A renormalized lower bound for the spin-1 Ising chain with a field along z

Each site n ∈ ℤ has a spin Sₙ of length 1 (ħ = 1), and

H = Σₙ [SˣₙSˣₙ₊₁ − 1.5 Sᶻₙ].

Bound the ground-state energy per site, e, by consistent marginals that a matrix-product tensor compresses.

Bounds are rounded outwards (lower ones down, upper ones up). Gaps come from the printed numbers.

Take the matrix-product state with A(+) = [[15, 0], [0, −6]], A(0) = [[0, 7], [−7, 0]] and A(−) = [[1, 0], [0, −3]]. On the entries 11, 12, 22 of a symmetric M, its transfer map M → ΣAMAᵀ is [[226, 0, 49], [0, −142, 0], [49, 0, 45]], with leading eigenvalue (271 + √42365)/2 ≈ 238.41. Contracting with the fixed point [[0.798, 0], [0, 0.202]] (shown rounded) on both sides gives ⟨SˣₙSˣₙ₊₁⟩ = −0.2707 and ⟨Sᶻₙ⟩ = 0.8897, so e ≤ −1.6052. Bond dimension χ = 32 gives e ≤ −1.60800. The best product state found has −1.56250, which puts the correlation energy at about 0.04550. Gaps to −1.60800, in brackets below, are fractions of that.

Minimizing the energy over density matrices of a window whose left and right marginals agree gives e ≥ −1.691 on 2 sites (182%), −1.640 on 3 (70%), −1.624 on 4 (35%) and −1.6169 on 5 (20%), the last in 2 s.

Beyond four sites, keep only ω = (1⊗W⊗1)ρ(1⊗W⊗1)ᵀ, of side 9χ², where W sends the inner spins to the product of their matrices: ++ → [[225, 0], [0, 36]], +0 → [[0, 105], [42, 0]], +− → [[15, 0], [0, 18]], 0+ → [[0, −42], [−105, 0]], 00 → [[−49, 0], [0, −49]], 0− → [[0, −21], [−7, 0]], −+ → [[15, 0], [0, 18]], −0 → [[0, 7], [21, 0]], −− → [[1, 0], [0, 9]], and so on. If R and L multiply in one more spin's matrix on the right and on the left, the next length's ω′ ⪰ 0 has tr_right ω′ = (1⊗R)ω(1⊗R)ᵀ and tr_left ω′ = (L⊗1)ω(L⊗1)ᵀ. The state is also averaged over the rotation by π about z, which the four-site ρ must respect. The true state meets all these conditions whatever the tensor, so each entry below is a lower bound on e. A column ends when it stalls, closes the gap or grows costly.

sites | side of ρ | the tensor above | a χ = 3 tensor with energy −1.60759
6 | 729 | −1.6135 (12%), 0.2 s | −1.6135 (12%), 1 s
8 | 6561 | −1.6104 (5.3%), 0.3 s | −1.6104 (5.3%), 4 s
12 | 3¹² | −1.60873 (1.6%), 0.6 s | −1.60865 (1.4%), 11 s
16 | 3¹⁶ | −1.60840 (0.88%), 1 s | −1.60831 (0.68%), 14 s
24 | 3²⁴ | −1.60832 (0.70%), 2 s | −1.60821 (0.46%), 25 s
32 | 3³² | −1.60832 (0.70%), 2 s | not run

Compression leaves a gap of 0.00021 at best in this table, 42 times smaller than the 0.00890 of five full sites. A random χ = 2 tensor gives −1.6162 (18%) on 12 sites. Altogether −1.60821 ≤ e ≤ −1.60800. The lower bound comes from the table's entry for 24 sites and χ = 3, and the upper from the state with χ = 32, by separate certificates that are not printed.

uncertified mean | optimum on 24 sites, χ = 3 | a trial state of large χ
SˣₙSˣₙ₊₁ | −0.2910 | −0.2888
Sᶻₙ | 0.8782 | 0.8794